Local energies of the spin-½ Heisenberg chain with a field along z

Each site n ∈ ℤ has a spin Sₙ of length ½ (ħ = 1), and

H = Σₙ [Sₙ·Sₙ₊₁ − Sᶻₙ].

Bound the ground-state energy per site, e, by Barta's inequality with Jastrow functions.

Bounds are rounded outwards (lower ones down, upper ones and ⟨H⟩ up), but a fraction's decimal after ≈ is rounded to the nearest. Gaps come from the printed bounds.

Turning S₁, S₃, … by π about z leaves no positive off-diagonal element. The ground state is then nonnegative, so for any ψ > 0, e is an average of the local energy Hψ/ψ per site over configurations, and at least its minimum.

For ψ = 1 the local energy is −0.25 on the repeated pattern ↑, 0.75 on ↓, −0.75 on ↑↓, −7/12 on ↑↑↓ and −0.5 on ↑↑↑↓, and a search of all patterns finds nothing lower than −0.75.

For ψ = Πₙ u^(2 SᶻₙSᶻₙ₊₁), lowering Sᶻₙ and raising Sᶻₙ₊₁ multiplies ψ by u^(−2Sᶻₙ₋₁ + 2Sᶻₙ₊₂) (with the values before the move).

pattern | local energy | at u = 2/3
↑ | −0.25 | −0.2500
↓ | 0.75 | 0.7500
↑↓ | −0.25 − 0.5u² | −0.4722
↑↑↓ | −7/12 | −0.5833
↑↑↑↓ | −0.5 | −0.5000
↑↑↓↓ | −0.25u⁻² | −0.5625

Each piece of the local energy depends on at most four consecutive spins, so a configuration is a path through overlapping words, and the lowest is a cycle. The table shows a few, including the lowest from a search of them all, the pattern ↑↑↓, so e ≥ −7/12 ≈ −0.5833. In units of 1/72, the pieces that depend on a word's last spin and on none later add up to −18 on ↑↑↑↑, 18 on ↑↑↑↓, −90 on ↑↑↓↑, −27 on ↑↑↓↓, −54 on ↑↓↑↑, 2 on ↑↓↑↓, −54 on ↑↓↓↑, 54 on ↑↓↓↓, −18 on ↓↑↑↑, 18 on ↓↑↑↓, −70 on ↓↑↓↑, 18 on ↓↑↓↓, −99 on ↓↓↑↑, −18 on ↓↓↑↓, −54 on ↓↓↓↑, 54 on ↓↓↓↓. With V equal to 0 on ↑↑↑, −60 on ↑↑↓, −12 on ↑↓↑, −69 on ↑↓↓, 0 on ↓↑↑, −40 on ↓↑↓, −57 on ↓↓↑, −69 on ↓↓↓, adding V(word without its first spin) − V(word without its last) brings each to −42 or more.

For ψ = Πₙ u^(2 SᶻₙSᶻₙ₊₁) v^(2 SᶻₙSᶻₙ₊₂), lowering Sᶻₙ and raising Sᶻₙ₊₁ multiplies ψ by u^(−2Sᶻₙ₋₁ + 2Sᶻₙ₊₂) v^(−2Sᶻₙ₋₂ + 2Sᶻₙ₋₁ − 2Sᶻₙ₊₂ + 2Sᶻₙ₊₃).

pattern | local energy | at u = 4/7, v = 8/9
↑ | −0.25 | −0.2500
↓ | 0.75 | 0.7500
↑↓ | −0.25 − 0.5u²v⁻⁴ | −0.5115
↑↑↓ | −0.25 − (1/3)v² | −0.5134
↑↑↑↓↓ | −0.05 − 0.2u⁻²v² | −0.5340
↑↑↓↑↓ | −0.45 − 0.2u²v⁻² | −0.5327

With words of six spins, the search finds no cycle below the pattern ↑↑↑↓↓, so e ≥ −173/324 ≈ −0.5340.

A matrix-product state of bond dimension 32 gives e ≤ −0.505. Each row below optimizes one factor for every product of z components of its type, but for the conserved total, whose factor affects only ⟨H⟩ and is tuned for that. The factors printed above were simplified, so a row of the same type can do better. A gap is the distance to −0.505 as a fraction of |e| ≈ 0.505.

products | factors | e ≥ | gap | some lowest patterns | ⟨H⟩ in ψ | time without ⟨H⟩
pairs, distance ≤ 1 | 1 | −7/12 | 16% | ↑↓, ↑↑↓ | −0.428 | 0.01 s
pairs, distance ≤ 2 | 2 | −0.533 | 5.5% | ↑↑↓, ↑↑↑↓↓, ↑↑↓↑↓ | −0.476 | 0.01 s
pairs, distance ≤ 3 | 3 | −0.533 | 5.5% | ↑↑↑↓↓, ↑↑↓↑↓ | −0.464 | 0.02 s
pairs, distance ≤ 4 | 4 | −0.520 | 3.0% | ↑↑↓, ↑↑↑↑↓↓, ↑↑↑↓↑↓ | −0.492 | 0.03 s
pairs, distance ≤ 5 | 5 | −0.518 | 2.6% | ↑↑↑↑↑↓↓↓, ↑↑↑↓↑↓↑↓, ↑↑↑↓↓↑↑↓ | −0.494 | 0.05 s
pairs, distance ≤ 6 | 6 | −0.518 | 2.6% | ↑↑↑↑↑↓↓↓, ↑↑↑↓↑↓↑↓, ↑↑↑↓↓↑↑↓ | not computed | 0.1 s
degree ≤ 4, distance ≤ 4 | 14 | −0.520 | 3.0% | ↑↑↓, ↑↑↑↑↓, ↑↑↑↑↓↓ | −0.450 | 0.2 s
degree ≤ 4, distance ≤ 5 | 25 | −0.517 | 2.4% | ↑↑↑↓↓↓, ↑↑↑↑↑↓↓↓, ↑↑↑↑↓↑↓↓ | −0.493 | 0.4 s

So local energies and that state give −0.517 ≤ e ≤ −0.505. The lower bound comes from the optimized factors of the row “degree ≤ 4, distance ≤ 5”, by a separate certificate that is not printed. For comparison, locally translation-invariant density matrices on seven spins give e ≥ −0.517 (0.2 s).